The lowest level of charges 7 and 1 in a plane at R = 0.15, by local energies

In atomic units and in the 2D continuum, one electron has h = −∇²/2 − 7/r₁ − 1/r₂, with the two centres fixed 0.15 apart. Bound its lowest energy E.

Final and intermediate bounds are rounded outwards (lower ones down, upper ones up), with their coefficients and those of P rounded in the safe direction. Gaps come from the printed bounds.

1. The united atom. Giving the centres 7/8 and 1/8 of the kinetic energy makes h an average of two atoms of charge 8, whose lowest level here has n = 1/2: E ≥ −8²/(1/2) = −128.

2. Separation. Put ξ = (r₁ + r₂)/0.15, η = (r₂ − r₁)/0.15, x = (1 − η)/2 and ψ = (ξ + c)^σ·e^(βη − pξ)P(x), with σ = 1.2/(2p) − 1/2. Then hψ/ψ + 2p²/0.15² = (GP/P − f)/(2r₁r₂), where y = 1/(ξ + c),
f = σ[2pc + σ − 2(p(c² − 1) + c(σ − 1/2))y + (σ − 1)(c² − 1)y²] and GP = x(1 − x)(4(p² − β²)P + 4βP′ − P″) + (1 − 2x)((β − 0.9)P − (1/2)P′).
By Barta's inequality, P > 0 and GP ≥ P·max f prove that h is at least −2p²/R², with R the distance between the centres. P comes from the power series, and a polynomial is nonnegative on [0, 1] if its coefficients' running sums are.
At p = 1.103, σ = 1.2/2.206 − 1/2 ≈ 0.043971, and c = 1.16 gives f ≤ 0.1145 + 0.0130y − 0.0145y² ≤ 0.1175 for 0 < y ≤ 1/2.16.
With β = 0.8, P = 1 − 0.44x + 0.25x² has GP − 0.1175P = 0.0025 + 0.004136x + 0.54435716x² + 0.04144084x³ − 0.576609x⁴, with running sums 0.0025, 0.006636, 0.55099316, 0.592434, 0.015825.
So E ≥ −2·1.103²/0.15² ≥ −108.144.
At p = 1.0899, σ = 1.2/2.1798 − 1/2 ≈ 0.050509, and c = 1.16 gives f ≤ 0.13027 + 0.01463y − 0.01657y² ≤ 0.13350 for 0 < y ≤ 1/2.16.
With β = 0.6, P = 1 − 0.867x + 0.4465x² − 0.1182x³ + 0.0436x⁴ has GP − 0.13350P = 0.00007254x + 0.00011939932x² + 0.00039178054x³ + 0.007359515812x⁴ + 0.143405236872x⁵ − 0.144382622544x⁶, with running sums 0, 0.00007254, 0.00019193932, 0.00058371986, 0.007943235672, 0.151348472544, 0.00696585.
So E ≥ −2·1.0899²/0.15² ≥ −105.590.

3. The reverse inequality. If GP ≤ fP everywhere, ψ is a trial state with energy at most −2p²/0.15². With c = 1.16, p = 1.0865 gives f ≥ 0.134388 + 0.015034y − 0.017109y² ≥ 0.13438.
With β = 0.7, P = 1 − 0.6687x + 0.2815x² − 0.0527x³ + 0.0187x⁴ has GP − 0.13438P = −0.00003 − 0.000031094x − 0.0004288923x² − 0.0005732382x³ + 0.0009504222x⁴ − 0.0047582694x⁵ − 0.0516480723x⁶, with running sums −0.00003, −0.000061094, −0.0004899863, −0.0010632245, −0.0001128023, −0.0048710717, −0.056519144.
So E ≤ −2·1.0865²/0.15² ≤ −104.931.

Result: −105.590 ≤ E ≤ −104.931. Relative to the trial state's total binding, 104.931, the gaps are 22.0% (united atom), 3.1% (P of degree 2) and 0.63% (P of degree 4). Numerical separation gives −105.455 (uncertified), 0.135 above the lower bound and 0.524 below the upper. At p = 1.0899, the best functions of ξ and η would have max f ≈ 0.133458 and min GP/P ≈ 0.134841 (uncertified), where the proof has 0.13350 for both.
With the centres' own energy 7/0.15, the total lies between −58.924 and −58.264, at least 39.076 above the separated limit −98.

Second case. One electron has h = −∇²/2 − 7/r₁ − 1/r₂, with the two centres fixed 0.22 apart.

1. The united atom. As in the last case.

2. Separation. Put ξ = (r₁ + r₂)/0.22, η = (r₂ − r₁)/0.22, x = (1 − η)/2 and ψ = (ξ + c)^σ·e^(βη − pξ)P(x), with σ = 1.76/(2p) − 1/2. Then hψ/ψ + 2p²/0.22² = (GP/P − f)/(2r₁r₂), where y = 1/(ξ + c),
f = σ[2pc + σ − 2(p(c² − 1) + c(σ − 1/2))y + (σ − 1)(c² − 1)y²] and GP = x(1 − x)(4(p² − β²)P + 4βP′ − P″) + (1 − 2x)((β − 1.32)P − (1/2)P′).
At p = 1.591, σ = 1.76/3.182 − 1/2 ≈ 0.053111, and c = 1.1 gives f ≤ 0.1888 + 0.0168y − 0.0105y² ≤ 0.1945 for 0 < y ≤ 1/2.1.
With β = 1.2, P = 1 − 0.63x + 0.38x² has GP − 0.1945P = 0.0005 + 0.009259x + 0.80613788x² + 0.85197524x³ − 1.65874712x⁴, with running sums 0.0005, 0.009759, 0.81589688, 1.66787212, 0.009125.
So E ≥ −2·1.591²/0.22² ≥ −104.599.
At p = 1.58, σ = 1.76/3.16 − 1/2 ≈ 0.056962, and c = 1.1 gives f ≤ 0.2013 + 0.0178y − 0.0112y² ≤ 0.2073 for 0 < y ≤ 1/2.1.
With β = 1.2, P = 1 − 0.655x + 0.293x² − 0.016x³ + 0.064x⁴ has GP − 0.2073P = 0.0002 + 0.0019815x + 0.0023331x² − 0.0017744x³ + 1.1527024x⁴ − 0.875392x⁵ − 0.2704384x⁶, with running sums 0.0002, 0.0021815, 0.0045146, 0.0027402, 1.1554426, 0.2800506, 0.0096122.
So E ≥ −2·1.58²/0.22² = −12482/121 ≥ −103.158.
At p = 1.5785, σ = 1.76/3.157 − 1/2 ≈ 0.057491, and c = 1.12 gives f ≤ 0.20659 + 0.01082y − 0.01378y² ≤ 0.20872 for 0 < y ≤ 1/2.12.
With β = 1.1, P = 1 − 0.858x + 0.433x² − 0.103x³ + 0.054x⁴ + 0.016x⁵ has GP − 0.20872P = 0.00028 + 0.00229076x + 0.001630398x² + 0.000182019x³ − 0.002354744x⁴ + 0.623384373x⁵ − 0.539772662x⁶ − 0.082026384x⁷, with running sums 0.00028, 0.00257076, 0.004201158, 0.004383177, 0.002028433, 0.625412806, 0.085640144, 0.00361376.
So E ≥ −2·1.5785²/0.22² ≥ −102.962.

3. The reverse inequality. If GP ≤ fP everywhere, ψ is a trial state with energy at most −2p²/0.22². With c = 1.12, p = 1.576 gives f ≥ 0.209487 + 0.010937y − 0.013984y² ≥ 0.20948.
With β = 1.2, P = 1 − 0.6589x + 0.2702x² − 0.0447x³ + 0.0228x⁴ + 0.005x⁵ + 0.0029x⁶ has GP − 0.20948P = −0.00003 − 0.000021628x − 0.0005515216x² − 0.0004351176x³ + 0.0007596064x⁴ − 0.00281588x⁵ − 0.0061523432x⁶ − 0.0915917184x⁷ − 0.0121078016x⁸, with running sums −0.00003, −0.000051628, −0.0006031496, −0.0010382672, −0.0002786608, −0.0030945408, −0.009246884, −0.1008386024, −0.112946404.
So E ≤ −2·1.576²/0.22² ≤ −102.635.

Result: −102.962 ≤ E ≤ −102.635. Relative to the trial state's total binding, 102.635, the gaps are 24.7% (united atom), 1.9% (P of degree 2), 0.51% (P of degree 4) and 0.32% (P of degree 5). Numerical separation gives −102.825 (uncertified). At p = 1.5785, the best functions of ξ and η would have max f ≈ 0.208653 and min GP/P ≈ 0.210757 (uncertified), where the proof has 0.20872 for both.
With the centres' own energy 7/0.22, the total lies between −71.144 and −70.816, at least 26.856 above the separated limit −98.